Jaynes–Cummings–Hubbard model on the square–octagon lattice at filling 2

Each site of the infinite square–octagon lattice (the 4.8.8 tiling, whose squares are joined by link bonds) holds any number of photons a, and one two-level atom with lowering operator σ, so that n = a†a + σ†σ counts excitations. A site has 2 square bonds and 1 link bond.
H = −Σ_square K_ij − ½ Σ_link K_ij + Σ u_i, with K_ij = a_i†a_j + h.c. and u = −40σ†σ − 40(a†σ + σ†a).
Bound e, the lowest energy per site at mean density ⟨n⟩ = 2.

Bounds and percentage ranges are rounded outwards (lower ends down, upper ends up), and the tail's coefficients down. Gaps and other percentages come from the printed numbers.

Anderson's bound writes H as a sum of overlapping cluster Hamiltonians h, each at least its lowest level. A chemical potential handles the density: replacing u by v = u + 15.3n shifts e by 30.6. Each h conserves N = Σ n, so small N can be diagonalized (levels at or near the minimum are rounded down, to certified floors). For the tail of large N, h is bounded by a sum of one-site floors, since ±K_ij ≤ n_i + n_j, and a tangent to the lower polariton, −20 − √(400 + 1600n), gives u ≥ −2205/34 − (160/17)n.
A square bond has h = −K₁₂ + 0.4(v₁ + v₂). For N = 0…8 the lowest levels are 0, −20.051, −39.573, −40.824, −41.4119, −41.409, −40.963, −40.168, −39.09. For whole n the floor is (576/425)n − 441/17 ≥ 1.3n − 441/17 on each end, so h ≥ 1.3N − 882/17, which is at least −40.1824 from N = 9 on.
A link bond has 1/2 times the h of a square bond.
So e ≥ −30.6 − 41.4119 + 1/2 × (−20.706) ≥ −82.365.

For the star of bonds around a site, let h be 0.59u + 9.23n at the centre, plus the mean of 0.33u + 5.52n − K over its 2 square neighbours, plus 0.08u + 1.4n − 0.25K for its link neighbour. For N = 0…10 the lowest levels are 0, −28.961, −36.903, −44.822, −48.606, −49.332, −49.675, −49.8135, −49.805, −49.673, −49.435, and none is below −49.110 from there to N = 38. For whole n the floor is 2.427n − 38.264 ≥ 0.39n − 38.264 on the centre, (601/850)n − 10.701 ≥ 0.39n − 10.701 on each of 2 tips and (27/68)n − 441/85 ≥ 0.39n − 441/85 on one tip, so h ≥ 0.39N − 64.855, which is at least −49.645 from N = 39 on. The stars add up to H with u replaced by u + 16.15n, so e ≥ −32.3 − 49.8135 ≥ −82.114.

Trial states bound e from above. The best Gutzwiller product of one-site states that was found has probabilities P(0), P(1), … ≈ <0.001, 0.266, 0.504, 0.196, 0.031, 0.003, <0.001, … with |⟨a⟩| = 1.06 and |⟨σ⟩| = 0.35. From its unrounded amplitudes, on-site energy −79.07567 and hopping −2.8023 give e ≤ −81.877. Products of clusters of 2 sites, holding 1/2 of the square bonds, give −81.904. Those of 3 sites, holding 1/2 of the square bonds and 1/3 of the link bonds, give −81.908.

In the table, a cluster's bonds first have equal weights within a class, each with its share of its ends. Then each u, n and bond gets its own weight. The chemical potential is optimized for every entry. Sectors up to the listed N (lower for a row's smaller clusters) are certified one by one, on symmetric states, which hold the lowest level by Perron–Frobenius. An asterisk means that the tail's floor is reached, so a higher N could do better. Gaps from the reweighted bounds to −81.908 are relative to T = 2.81, the size of the hopping energy in the cluster product.
clusters | sites | N ≤ | states in the largest sector | e ≥ (equal) | e ≥ (reweighted) | gap | seconds
bonds | 2, 2 | 18 | 37 | −82.365 | −82.365 | 16% | 0.2
pairs of adjacent bonds of one class + link bonds | 3, 2 | 17 | 596 | −82.226 | −82.216 | 11% | 1
stars | 4 | 39 | 80718 | −82.109 | −82.104* | 7.0% | 82
4-rings + link bonds | 4, 2 | 18 | 2132 | −82.162 | −82.156 | 8.8% | 1

For the stars, leaving the weights of n or of u unoptimized gives −82.109 or −82.109. With all weights free, also making equivalent sites agree on every P(n) up to n = 5 gives −82.102. Thus −82.102 ≤ e ≤ −81.908, and the Gutzwiller bound is too high by 1.1% to 8.1% of T.

With the hopping scaled by s, using reweighted 4-rings + link bonds:
s | e ≥ | Gutzwiller e ≤
1/4 | −80.218 | −80.049
1/2 | −80.770 | −80.549
3/4 | −81.442 | −81.190
5/4 | −82.890 | −82.587
3/2 | −83.637 | −83.311
2 | −85.155 | −84.784
As e is concave in s, the true hopping energy at s = 1 is at least (−85.155 + 81.908)/1 = −3.247 and at most (−81.908 + 80.77)/0.5 = −2.276.